A Lovász matrix for six Pauli strings on two qubits

Each site has a spin ½ with Pauli matrices X, Y, Z, and a string is a product of these. Enclose the lowest eigenvalue E₀ of
  (a) H = 2Z₁ − 2Z₁X₂ + 3Z₁Z₂ + Y₁Z₂ + 2X₁Y₂ − 3Z₁Y₂
  (b) H = −Z₁ − Z₁X₂ + Z₁Z₂ + Y₁Z₂ − X₁Y₂ + Z₁Y₂
  (c) H = Z₁ − Z₁X₂ − 3Z₁Z₂ − 3Y₁Z₂ + 3X₁Y₂ − 2Z₁Y₂

Bounds are rounded outwards (lower ones down, upper ones up). Percentages come from the rounded numbers as printed.

(a) These terms anticommute:
  Z₁ with Y₁Z₂, X₁Y₂
  Z₁X₂ with Z₁Z₂, Z₁Y₂
  Z₁Z₂ with Y₁Z₂, Z₁Y₂
  X₁Y₂ with Z₁Y₂
On any set of mutually anticommuting strings P, Σ⟨P⟩² ≤ 1, because the operator Σ⟨P⟩P has the mean Σ⟨P⟩² and squares to that same number. These inequalities can be added with weights. The weighted sets
  2 × {Z₁, Y₁Z₂}
  1 × {Z₁Z₂, Y₁Z₂}
  5 × {Z₁, X₁Y₂}
  10 × {Z₁X₂, Z₁Z₂, Z₁Y₂}
  1 × {X₁Y₂, Z₁Y₂}
add up to 7⟨Z₁⟩² + 10⟨Z₁X₂⟩² + 11⟨Z₁Z₂⟩² + 3⟨Y₁Z₂⟩² + 6⟨X₁Y₂⟩² + 11⟨Z₁Y₂⟩² ≤ 19. By Cauchy–Schwarz, with each squared coupling divided by its coefficient in that sum,
  ⟨H⟩² ≤ 19·(4/7 + 4/10 + 9/11 + 1/3 + 4/6 + 9/11) = 26391/385,
so E₀ ≥ −8.2794.

The strings Y₁Z₂, Z₁, X₁Y₂, Z₁Y₂, Z₁Z₂ form an odd cycle in which only neighbours anticommute, so such sets need not be optimal. Write H = Σ hₖPₖ, in the order of H's terms. For a real symmetric N ⪰ 0, the operator Σ NₖₗPₖPₗ is a sum of squares, and the entries of anticommuting pairs drop out of it. With Nₖₗ = −3hₖhₗ for commuting pairs, take N =
  [21, 12, −18, 6, 13, 18]
  [12, 13, −12, 6, 12, 11]
  [−18, −12, 19, −1, −18, −14]
  [6, 6, −1, 14, −6, 9]
  [13, 12, −18, −6, 24, 8]
  [18, 11, −14, 9, 8, 17]
It is positive semidefinite, since
  xᵀNx = (1/13)(12x₁ + 13x₂ − 12x₃ + 6x₄ + 12x₅ + 11x₆)² + (1/1300)(102x₁ − 50x₃ + 51x₄ − 28x₅ + 100x₆)² + (1/24)(−6x₁ + 12x₃ + 13x₄ − 16x₅)² + (1/4200)(42x₁ − 29x₄ + 12x₅)² + (1/2856)(−71x₄ + 68x₅)² + (91/408)x₄².
All cross terms cancel in 3H² + Σ NₖₗPₖPₗ = 3·31 + 108. So H² ≤ 67 and E₀ ≥ −√67 ≥ −8.1854.

For an upper bound, take the state (unnormalized, with Z = 1 on ↑):
  −2i|↑↓⟩ + 6|↓↑⟩ + (−1 − 2i)|↓↓⟩ on sites 1 and 2, with ⟨Z₁⟩ = −37/45, ⟨X₁Y₂⟩ = −8/15, ⟨Y₁Z₂⟩ = 4/45, ⟨Z₁X₂⟩ = 4/15, ⟨Z₁Y₂⟩ = 8/15, ⟨Z₁Z₂⟩ = −7/9
This gives ⟨H⟩ = 2·(−37/45) − 2·(4/15) + 3·(−7/9) + 4/45 + 2·(−8/15) − 3·(8/15) = −319/45 ≤ −7.0888.

Hence −8.1854 ≤ E₀ ≤ −7.0888, a gap of 15% of the trial energy's depth below the spectrum's mean (at 0). Numerically (uncertified) E₀ ≈ −7.1406, so the lower bound has 95% of the slack.

(b) The weighted sets
  3 × {Z₁, Y₁Z₂}
  1 × {Z₁Z₂, Y₁Z₂}
  3 × {Z₁, X₁Y₂}
  5 × {Z₁X₂, Z₁Z₂, Z₁Y₂}
  1 × {X₁Y₂, Z₁Y₂}
add up to 6⟨Z₁⟩² + 5⟨Z₁X₂⟩² + 6⟨Z₁Z₂⟩² + 4⟨Y₁Z₂⟩² + 4⟨X₁Y₂⟩² + 6⟨Z₁Y₂⟩² ≤ 13. By Cauchy–Schwarz,
  ⟨H⟩² ≤ 13·(1/6 + 1/5 + 1/6 + 1/4 + 1/4 + 1/6) = 78/5,
so E₀ ≥ −3.9497.

With Nₖₗ = −5hₖhₗ for commuting pairs, take N =
  [6, −5, 5, −3, 3, 5]
  [−5, 9, −5, 5, −5, −5]
  [5, −5, 5, −1, 5, 4]
  [−3, 5, −1, 11, 5, −5]
  [3, −5, 5, 5, 11, 1]
  [5, −5, 4, −5, 1, 5]
It is positive semidefinite, since
  xᵀNx = (1/5)(5x₁ − 5x₂ + 5x₃ − x₄ + 5x₅ + 4x₆)² + (1/4)(4x₂ + 4x₄ − x₆)² + (x₁ − 2x₄ − 2x₅ + x₆)² + (1/2)(2x₄ + 2x₅ − x₆)² + (1/20)(−4x₄ + x₆)².
All cross terms cancel in 5H² + Σ NₖₗPₖPₗ = 5·6 + 47. So H² ≤ 77/5 and E₀ ≥ −3.9243.

For an upper bound, take the state:
  (3 + 2i)|↑↑⟩ + 6|↑↓⟩ + (1 − 3i)|↓↑⟩ + 2i|↓↓⟩ on sites 1 and 2, with ⟨Z₁⟩ = 5/9, ⟨X₁Y₂⟩ = ⟨Z₁X₂⟩ = 16/21, ⟨Y₁Z₂⟩ = −46/63, ⟨Z₁Y₂⟩ = −4/9, ⟨Z₁Z₂⟩ = −29/63
This gives ⟨H⟩ = −5/9 − 16/21 − 29/63 − 46/63 − 16/21 − 4/9 = −26/7 ≤ −3.7142.

Hence −3.9243 ≤ E₀ ≤ −3.7142, a gap of 5.7% of the trial energy's depth below the spectrum's mean (at 0). Numerically E₀ ≈ −3.7229, so the lower bound has 96% of the slack.

(c) The weighted sets
  2 × {Z₁Z₂, Y₁Z₂}
  1 × {Z₁, X₁Y₂}
  1 × {Z₁X₂, Z₁Z₂, Z₁Y₂}
  1 × {X₁Y₂, Z₁Y₂}
add up to ⟨Z₁⟩² + ⟨Z₁X₂⟩² + 3⟨Z₁Z₂⟩² + 2⟨Y₁Z₂⟩² + 2⟨X₁Y₂⟩² + 2⟨Z₁Y₂⟩² ≤ 5. By Cauchy–Schwarz,
  ⟨H⟩² ≤ 5·(1 + 1 + 9/3 + 9/2 + 9/2 + 4/2) = 80,
so E₀ ≥ −4√5 ≥ −8.9443.

With Nₖₗ = −2hₖhₗ for commuting pairs, take N =
  [6, 2, 6, 0, 5, 4]
  [2, 10, 4, −6, 6, 4]
  [6, 4, 14, 10, 18, −1]
  [0, −6, 10, 24, 18, −12]
  [5, 6, 18, 18, 28, −6]
  [4, 4, −1, −12, −6, 9]
It is positive semidefinite, since
  xᵀNx = (1/6)(6x₁ + 2x₂ + 6x₃ + 5x₅ + 4x₆)² + (1/8)(2x₂ + 8x₃ + 10x₄ + 13x₅ − 5x₆)² + (1/184)(−34x₂ + 46x₄ + 7x₅ − 23x₆)² + (1/3)(−x₂ − x₅ + x₆)² + (1/1173)(51x₂ + 47x₅)² + (23/102)x₅².
All cross terms cancel in 2H² + Σ NₖₗPₖPₗ = 2·33 + 91. So H² ≤ 157/2 and E₀ ≥ −√314/2 ≥ −8.8601.

For an upper bound, take the state:
  (2 + 5i)|↑↑⟩ + 3i|↑↓⟩ + (−3 + 2i)|↓↑⟩ + 7|↓↓⟩ on sites 1 and 2, with ⟨Z₁⟩ = −6/25, ⟨X₁Y₂⟩ = −22/25, ⟨Y₁Z₂⟩ = 4/5, ⟨Z₁X₂⟩ = 18/25, ⟨Z₁Y₂⟩ = 2/5, ⟨Z₁Z₂⟩ = 14/25
This gives ⟨H⟩ = −6/25 − 18/25 − 3·(14/25) − 3·(4/5) + 3·(−22/25) − 2·(2/5) = −8.48.

Hence −8.8601 ≤ E₀ ≤ −8.48, a gap of 4.5% of the trial energy's depth below the spectrum's mean (at 0). Numerically E₀ ≈ −8.4932, so the lower bound has 97% of the slack.